Weighted clusters for the spin-1/2 Heisenberg model on a modulated checkerboard lattice, J = (−1, 0.8, 0.6, −1)

Spins 1/2 sit on an infinite checkerboard lattice with a periodic pattern of couplings. Its 2D cell has two sites (A, B), and B(−1,−1) is B shifted by (−1,−1) cells. Each cell's six bonds form four classes of equivalent bonds:
class 1, J₁ = −1: A–B, A–B(−1,−1) (making chains)
class 2, J₂ = 0.8: B–B(1,0) (making chains)
class 3, J₃ = 0.6: A–A(0,1) (making chains)
class 4, J₄ = −1: A–B(−1,0), A–B(0,−1) (making chains)
At these couplings classes 1 and 4 are also equivalent to each other, but only symmetries that keep each class are used.
H = Σ J Sᵢ·Sⱼ counts each bond once, with ħ = 1. Bound the ground-state energy per site, e.

Bounds are rounded outwards (lower ones down, upper ones up), and a tiny safety margin can shift even round values. Gaps and percentages come from the printed numbers.

Let c₁, c₂, c₃, c₄ be the means of ⟨S·S⟩ over each class. Then e = −c₁ + 0.4 c₂ + 0.3 c₃ − c₄. Adding angular momenta shows −c₁ ≥ −1/4 on a bond, −c₄ ≥ −1/4 on a bond, 2c₃ ≥ −1 on a two-arm star (A, A(0,1), A(0,−1)) and 2c₂ ≥ −1 on a two-arm star (B, B(1,0), B(−1,0)). Multiplying by 1, 1, 0.15 and 0.2 and summing gives e ≥ −0.8500.

Any state bounds e from above. These repeat a unit along the given cell vectors, perhaps with commuting or disjoint gates on top, so that interval arithmetic can evaluate them on the infinite lattice.
optimized unit | repeated by | e ≤
two unentangled spins | (1,0) (0,1) | −0.3249
two spins with 6 commuting gates exp(−iθSᶻSᶻ), one a bond, in local axes | (1,0) (0,1) | −0.3249
one 16-site cluster | (2,−2) (1,3) | −0.3249
one 16-site cluster joined by four 4-site gates | (2,−2) (1,3) | −0.3249

For Anderson's cluster bound, spread one cell's total couplings, −2 for c₁, 0.8 for c₂, 0.6 for c₃ and −2 for c₄, over the matching terms in a cluster, to make an operator W. Averaged over its symmetry copies, ⟨W⟩ = 2e in the ground state, so e ≥ λ/2 for its lowest eigenvalue λ. The weights can be tuned, and other terms added with weights that cancel over equivalent places, since neither changes that average. These are five of 46 clusters tried with tuned weights, each the best trade-off of bound and simplicity in its size range, except V, picked as a weaker contrast:
I, a tetrahedron with two of its twelve neighbours: A, B, A(0,1), B(−1,0), B(1,0), B(−2,0)
II, a triangle with five of its ten neighbours: A, B, A(0,1), B(−1,0), A(1,0), A(1,1), B(1,0), B(0,−1)
III, a class-4 bond with its eight neighbours and one further site: A, B(−1,0), A(0,1), B, A(−1,0), A(−1,1), B(−2,0), B(−1,−1), B(0,−1), A(0,−1), A(−1,−1)
IV, a square with its eight neighbours: A, B, A(1,0), B(0,−1), A(0,−1), A(1,1), B(1,0), B(−1,−1), A(0,1), A(1,−1), B(−1,0), B(1,−1)
V, B with its six neighbours and six further sites: B, A, A(1,1), A(1,0), A(0,1), B(1,0), B(−1,0), B(0,1), B(0,−1), B(1,−1), B(−1,1), A(1,−1), A(0,2)

The table has certified lower bounds on e, with the number of free weights in brackets. The gap is from a row's best bound to the best trial state's energy, relative to that energy's magnitude, 0.3249.
cluster | sites | bonds by class | equal weights | tuned weights | added pair terms | added four-site terms | gap | seconds
I | 6 | 2+3+1+2 | −0.5099 | −0.4318 (1) | none free | none free | 33% | <0.1
II | 8 | 5+2+2+5 | −0.4869 | −0.4251 (10) | −0.4251 (13) | −0.4251 (61) | 31% | 0.2
III | 11 | 7+3+4+7 | −0.4199 | −0.3919 (17) | −0.3910 (34) | not run | 20% | 2
IV | 12 | 8+4+4+8 | −0.3933 | −0.3887 (8) | −0.3883 (14) | not run | 20% | 0.5
V | 13 | 8+4+4+10 | −0.4445 | −0.3908 (9) | −0.3892 (17) | not run | 20% | 2
On IV, tuned weights close 6.7% of the gap from −0.3933 and added pair terms 0.58%. The 12 sites of IV beat the 13 of V by 0.0009.

Number the sites of IV from 1 to 12. Each row's terms share its weight evenly.
for | terms | equal weight | mean in a ground state of that W | tuned weight
c₁ | 1–2, 3–4 | −0.5 | 0.038 | −0.7
c₁ | 1–8, 3–7 | −0.5 | 0.045 | −0.5
c₁ | 2–6, 4–5 | −0.5 | 0.038 | −0.5
c₁ | 9–11, 10–12 | −0.5 | 0.079 | −0.3
c₂ | 2–7, 4–8 | 0.4 | −0.422 | 0.4
c₂ | 2–11, 4–12 | 0.4 | −0.422 | 0.4
c₃ | 1–5, 3–6 | 0.3 | −0.414 | 0.3
c₃ | 1–9, 3–10 | 0.3 | −0.414 | 0.3
c₄ | 1–4, 2–3 | −0.5 | 0.038 | −0.7
c₄ | 1–11, 3–12 | −0.5 | 0.045 | −0.5
c₄ | 2–9, 4–10 | −0.5 | 0.038 | −0.5
c₄ | 5–8, 6–7 | −0.5 | 0.079 | −0.3
Equal weights let c₄ be 0.038 on 2–9 but 0.079 on the equivalent 5–8. Tuning gives these two terms the weights −0.25 and −0.15, and both means become 0.051 in a mixture of the tuned W's lowest states. For total Sᶻ = 0, 1, 2, 3, 4, W's lowest levels are −0.7774, −0.7774, −0.7774, −0.7269, −0.6892, and no other sector goes below the least of them. With these rounded weights, interval Cholesky factorization proves W ≥ −0.7775, so e ≥ −0.3888. The table's −0.3887 comes from a separate certificate, with the weights tuned to seven decimals.

That optimum still tells apart operators that the lattice makes equivalent. Added terms equalize the set below, the best of up to four tried, using one of the six further free weights.
added terms | mean beforehand | weight
S·S on 2–4 | 0.002 | −0.034
S·S on 7–12, 8–11 | 0.038 | 0.034
The twelve earlier weights are now −0.706, −0.464, −0.535, −0.295, 0.398, 0.402, 0.299, 0.301, −0.696, −0.477, −0.536, −0.291. With this rounding, W ≥ −0.7767, so e ≥ −0.3884, a gain of 0.0004. The table's −0.3883 comes from a separate certificate, with all 14 free weights tuned to seven decimals.

The best lower bound is the table's entry for IV with added pair terms, whose certificate isn't printed. So −0.3883 ≤ e ≤ −0.3249. Diagonalizing 20 sites with periods (3,1) (1,−3) gives an uncertified −0.3567.
uncertified mean | optimum of cluster IV | best trial state | difference × coefficient in e
c₁ | 0.0530 | 0.2500 | −0.1970
c₂ | −0.4050 | 0.2500 | 0.2620
c₃ | −0.4011 | 0.2500 | 0.1953
c₄ | 0.0529 | 0.2500 | −0.1971
The last column adds up to 0.0632, which differs from cluster IV's gap of 0.0634 owing to rounding.

Retuning cluster IV, without added terms, at other values of J₄ gives these bounds, beside its uncertified means:
J₄ | e ≥ | c₁ | c₂ | c₃ | c₄
−1.75 | −0.5126 | 0.25 | 0.25 | 0.25 | 0.25
−1.5 | −0.4501 | 0.25 | 0.25 | 0.25 | 0.25
−1.25 | −0.4091 | 0.02 | −0.35 | −0.34 | 0.11
−0.75 | −0.3850 | 0.10 | −0.45 | −0.44 | −0.04
−0.5 | −0.4129 | 0.17 | −0.46 | −0.45 | −0.16
0 | −0.5187 | 0.23 | −0.42 | −0.41 | −0.26
Used as a trial state at another J₄, the original ground state has energy e + (c₄)(J₄ + 1), which can't be below that row's bound. Since e ≤ −0.3249, J₄ = −0.5 gives c₄ ≥ (−0.4129 + 0.3249)/0.5 ≥ −0.176.